Making a bootstrap see the offset charge of three capacitively coupled Josephson junctions

Superconducting islands 1, 2 and 3 and the ground, 0, are joined by the junctions 1–2, 2–3 and 3–0. A junction of the default area, 1, has capacitance C and Josephson energy 1, in units of e²/2C. A further capacitance C joins each of 1–0, 2–0 and 3–0. H = 4(n − g)ᵀc⁻¹(n − g) + V, where c is the capacitance matrix in units of C, nⱼ = −i ∂/∂φⱼ counts Cooper pairs, with no cut-off, the offset charges are g = (0.2, 0.5, 0), and
  V = −cos φ₃ − cos(φ₁ − φ₂) − cos(φ₂ − φ₃).
Bound the ground energy E₀.

Bounds, including those on the charging energy, ε and the shift, are rounded outwards (lower ones down, upper ones up). Gaps and percentages come from the printed numbers.

Here c = [2, −1, 0; −1, 3, −1; 0, −1, 3], so the charging energy at g = 0 is (32n₁² + 24n₁n₂ + 8n₁n₃ + 24n₂² + 16n₂n₃ + 20n₃²)/13. With the offsets it is (800n₁² + 600n₁n₂ + 200n₁n₃ + 600n₂² + 400n₂n₃ + 500n₃² − 620n₁ − 720n₂ − 240n₃ + 242)/325. With uⱼ = exp(iφⱼ), n − g has the same commutators as n, so squares alone can't prove more than the ground energy at g = 0. But charges are integers, which makes each of these products P nonnegative:
  n₁(n₁ − 1), n₂(n₂ − 1), n₃(n₃ − 1), (n₁ + n₂)(n₁ + n₂ − 1), (n₁ + n₃)(n₁ + n₃ − 1), (n₂ + n₃)(n₂ + n₃ − 1), (n₁ − n₃)(n₁ − n₃ − 1), (n₁ − n₂)(n₁ − n₂ + 1), (n₂ − n₃)(n₂ − n₃ − 1), (n₁ + n₂ + n₃)(n₁ + n₂ + n₃ − 1)

Subtracting
  0.4n₁(n₁ − 1) + 0.2n₂(n₂ − 1) + 0.3(n₁ + n₂)(n₁ + n₂ − 1) + 0.1(n₁ + n₂ + n₃)(n₁ + n₂ + n₃ − 1)
leaves the charging energy (1080n₁² + 680n₁n₂ + 270n₁n₃ + 810n₂² + 670n₂n₃ + 935n₃² − 720n₁ − 1050n₂ − 415n₃ + 484)/650, which is at least 0.1889 for all real n. Its offset can only raise the energy, so E₀ ≥ 0.1889 + min ε, where ε is the local energy of any exp F under (216n₁² + 136n₁n₂ + 54n₁n₃ + 162n₂² + 134n₂n₃ + 187n₃²)/130 + V. Take
  F = 0.4 cos φ₃ + 0.39 cos(φ₁ − φ₂) + 0.33 cos(φ₂ − φ₃)
  ∂₁F = −0.39 sin(φ₁ − φ₂)
  ∂₂F = 0.39 sin(φ₁ − φ₂) − 0.33 sin(φ₂ − φ₃)
  ∂₃F = −0.4 sin φ₃ + 0.33 sin(φ₂ − φ₃)
  ε = (−901417 − 316800 cos φ₂ − 1104000 cos φ₃ − 138996 cos(φ₁ − φ₃) − 712400 cos(φ₁ − φ₂) − 1181000 cos(φ₂ − φ₃) + 299200 cos 2φ₃ − 124800 cos(φ₁ − φ₂ + φ₃) + 124800 cos(φ₁ − φ₂ − φ₃) + 316800 cos(φ₂ − 2φ₃) + 368082 cos(2φ₁ − 2φ₂) + 138996 cos(φ₁ − 2φ₂ + φ₃) + 234135 cos(2φ₂ − 2φ₃))/2600000
A sum of squares proves ε ≥ −1.31, so E₀ ≥ −1.1211. On the charge states (0, 0, 0), (0, 0, 1), (0, 1, −1), (0, 1, 0), (0, 1, 1), (1, 0, 0),
  H = [242/325, −0.5, −0.5, 0, 0, 0; −0.5, 502/325, 0, −0.5, 0, 0; −0.5, 0, 462/325, −0.5, 0, 0; 0, −0.5, −0.5, 122/325, −0.5, −0.5; 0, 0, 0, −0.5, 782/325, 0; 0, 0, 0, −0.5, 0, 422/325],
and the vector (0.39, 0.38, 0.41, 1, 0.19, 0.32) gives E₀ ≤ −0.27.

Level L imposes ⟨O†O⟩ ≥ 0 on products of up to L of V's exponentials, or up to L − 1 and one charge, and ⟨O†PO⟩ ≥ 0 on products of up to L − 1. The duals are checked exactly. The gap is the distance to the best upper bound, relative to the shift E₀(g) − E₀(0) ≈ 0.187.

L | free moments | lower bound without P | with P | gap | seconds
1 | 30 | −1.05 | −0.99 | 2.5 | 0.05
2 | 238 | −0.7294 | −0.5583 | 0.24 | 2

A trial state with all |nⱼ| ≤ 9 gives E₀ ≤ −0.514. At g = 0, the last bound without P and a similar trial state put E₀(0) in [−0.7294, −0.7017], so the shift lies in [0.1434, 0.2154]. At level 2 the heaviest term with P is about 0.68 O†PO, with P = n₁(n₁ − 1) and O ≈ 1 + 0.1u₃ − 0.1u₃⁻¹ − 0.1u₁u₂⁻¹ + 0.1u₂u₃⁻¹ − 0.1u₂⁻¹u₃ − 0.2u₁⁻¹u₂, rounded to tenths and without any smaller terms.

kept at level 2 (selected cases) | lower bound | part of the full gain
no P | −0.7294 | 0%
only ⟨P⟩ ≥ 0 | −0.6818 | 27.8%
only single islands' P | −0.6201 | 63.9%
only P = n₁(n₁ − 1) | −0.6756 | 31.4%
only P = n₂(n₂ − 1) | −0.6568 | 42.4%
only P = n₃(n₃ − 1) | −0.7294 | 0%
only P = (n₁ + n₂)(n₁ + n₂ − 1) | −0.6643 | 38.0%
only P = (n₁ + n₃)(n₁ + n₃ − 1) | −0.7257 | 2.2%
only P = (n₂ + n₃)(n₂ + n₃ − 1) | −0.6931 | 21.2%
only P = (n₁ + n₂ + n₃)(n₁ + n₂ + n₃ − 1) | −0.6966 | 19.2%
everything | −0.5583 | 100%

The last optimum without P has ⟨n⟩ = g, and its least ⟨P⟩ is ⟨(n₁ + n₂)(n₁ + n₂ − 1)⟩ = −0.095, which no integer charge allows.

As the first offset varies:

g₁ | E₀, from level 2 and a trial state
0 | [−0.574, −0.529]
0.1 | [−0.571, −0.526]
0.3 | [−0.539, −0.494]
0.4 | [−0.516, −0.472]